An organic radical with 15 nuclei, in a field

An electron spin 1/2 has H = 200 Sᶻ + Σ A S·I (model values, MHz) with 3 × ²H (I = 1, A = 30), 6 × ²H (I = 1, A = 12), 2 × ¹H (I = 1/2, A = 5) and 4 × ²H (I = 1, A = 4). Bound the lowest energy E at M = Sᶻ + Σ Iᶻ = −21/2, −1/2 and 21/2.

Bounds are rounded outwards (lower ones down, upper ones up), and the pieces' minima and the coefficients in Hψ/ψ are rounded down. Gains and percentages come from the printed bounds.

A star of bonds has no sign problem, so by Perron–Frobenius each group's total spin K is maximal in the lowest state, K = (3, 6, 1, 4). Give each a piece A S·K + βSᶻ − μm, with m = Sᶻ + Kᶻ. These sum to H − μM if Σβ = 200 + 3μ, and then E ≥ μM + the sum of their minima. Their lower Breit–Rabi levels are −A/4 − μm − ½√(A²(K+½)² + 2Aβm + β²), or AK/2 ± β/2 − μm in the stretched states m = ±(K+½). With μ = 0, β = (122, 45, 17, 16) gives E ≥ −112.630 − 62.265 − 11.622 − 17.032 = −203.549 at every M.

Barta's bound is E ≥ min Hψ/ψ for any ψ > 0, with the off-diagonal elements made negative. View a group as 2K qubits with n up, and take ψ = Π zⁿ. To the diagonal energy, flip-flops add −Σ|A|z(2K − n)/2 with the electron up, and −Σ|A|n/(2z) with it down.

M = −21/2. The basis state Sᶻ = −1/2, Kᶻ = (1, −6, −1, −4) gives E ≤ −(200 + 30×1 − 12×6 − 5×1 − 4×4)/2 = −68.5. With μ = −9.4 the minima are:
  A = 30, β = 74, at m = −1/2: −7.5 − 4.7 − ½√(105² − 2220 + 74²) ≥ −71.952
  A = 12, β = 89, at m = −11/2: −3 − 51.7 − ½√(78² − 11748 + 89²) ≥ −78.454
  A = 5, β = −2.2, at m = −3/2 (stretched): 2.5 + 1.1 − 14.1 ≥ −10.500
  A = 4, β = 11, at m = −9/2 (stretched): 8 − 5.5 − 42.3 ≥ −39.800
So E ≥ −71.952 − 78.454 − 10.500 − 39.800 + 98.7 = −102.006. With z = (1.2, 0.28, 0.1, 0.079), Hψ/ψ is at least:
  electron up, Σn = 3: −121.424 + 33n₁ + 7.68n₂ + 2.75n₃ + 2.158n₄, least at (0, 0, 0, 3): −114.95
  electron down, Σn = 4: −8.5 − 27.5n₁ − 27.429n₂ − 27.5n₃ − 27.317n₄, least at (4, 0, 0, 0): −118.5
So E ≥ −118.5 by Barta. Diagonalizing 50 states certifies [−95.503, −95.502], with ⟨Kᶻ⟩ ≈ (−0.12, −5.15, −0.98, −3.96).

M = −1/2. The basis state Sᶻ = −1/2, Kᶻ = (3, 2, −1, −4) gives E ≤ −(200 + 30×3 + 12×2 − 5×1 − 4×4)/2 = −146.5. With μ = −4.6 the minima are:
  A = 30, β = 44, at m = 5/2: −7.5 + 11.5 − ½√(105² + 6600 + 44²) ≥ −65.931
  A = 12, β = 112, at m = 3/2: −3 + 6.9 − ½√(78² + 4032 + 112²) ≥ −71.367
  A = 5, β = 6.2, at m = −1/2: −1.25 − 2.3 − ½√(7.5² − 31 + 6.2²) ≥ −7.541
  A = 4, β = 24, at m = −9/2 (stretched): 8 − 12 − 20.7 ≥ −24.700
So E ≥ −65.931 − 71.367 − 7.541 − 24.700 + 2.3 = −167.239. With z = (1.9, 1.8, 1, 1), Hψ/ψ is at least:
  electron up, Σn = 13: −313.1 + 43.5n₁ + 16.8n₂ + 5n₃ + 4n₄, least at (0, 3, 2, 8): −220.7
  electron down, Σn = 14: −8.5 − 22.895n₁ − 9.334n₂ − 5n₃ − 4n₄, least at (6, 8, 0, 0): −220.542
So E ≥ −220.7 by Barta. Diagonalizing 359 states certifies [−159.622, −159.621], with ⟨Kᶻ⟩ ≈ (2.52, 2.17, −0.92, −3.83).

M = 21/2. The basis state Sᶻ = −1/2, Kᶻ = (3, 6, 1, 1) gives E ≤ −(200 + 30×3 + 12×6 + 5×1 + 4×1)/2 = −185.5. With μ = −1.7 the minima are:
  A = 30, β = 104, at m = 5/2: −7.5 + 4.25 − ½√(105² + 15600 + 104²) ≥ −99.999
  A = 12, β = 35, at m = 11/2: −3 + 9.35 − ½√(78² + 4620 + 35²) ≥ −48.260
  A = 5, β = 14.9, at m = 1/2: −1.25 + 0.85 − ½√(7.5² + 74.5 + 14.9²) ≥ −9.791
  A = 4, β = 41, at m = 1/2: −1 + 0.85 − ½√(18² + 164 + 41²) ≥ −23.437
So E ≥ −99.999 − 48.260 − 9.791 − 23.437 − 17.85 = −199.337. With z = (5.63, 15.6, 38.8, 48.7), Hψ/ψ is at least:
  electron up, Σn = 24: −2594.6 + 99.45n₁ + 99.6n₂ + 99.5n₃ + 99.4n₄, least at (6, 8, 2, 8): −206.9
  electron down, Σn = 25: −8.5 − 17.665n₁ − 6.385n₂ − 2.565n₃ − 2.042n₄, least at (6, 12, 2, 5): −206.45
So E ≥ −206.9 by Barta. Diagonalizing 50 states certifies [−190.941, −190.940], with ⟨Kᶻ⟩ ≈ (2.97, 5.92, 0.91, 1.19).

Each bound's distance from the upper end of E's enclosure, relative to that end's gain below the basis state. The last two bounds optimize a log ψ that is quadratic in the n's:
M | gain | pieces | Barta | quadratic, lower | quadratic, upper
−21/2 | 27.002 | 24% | 85% | −95.78 (1.0%) | −95.499 (0.011%)
−1/2 | 13.121 | 58% | 466% | −162.50 (22%) | −159.553 (0.52%)
21/2 | 5.44 | 154% | 293% | −192.20 (23%) | −190.925 (0.28%)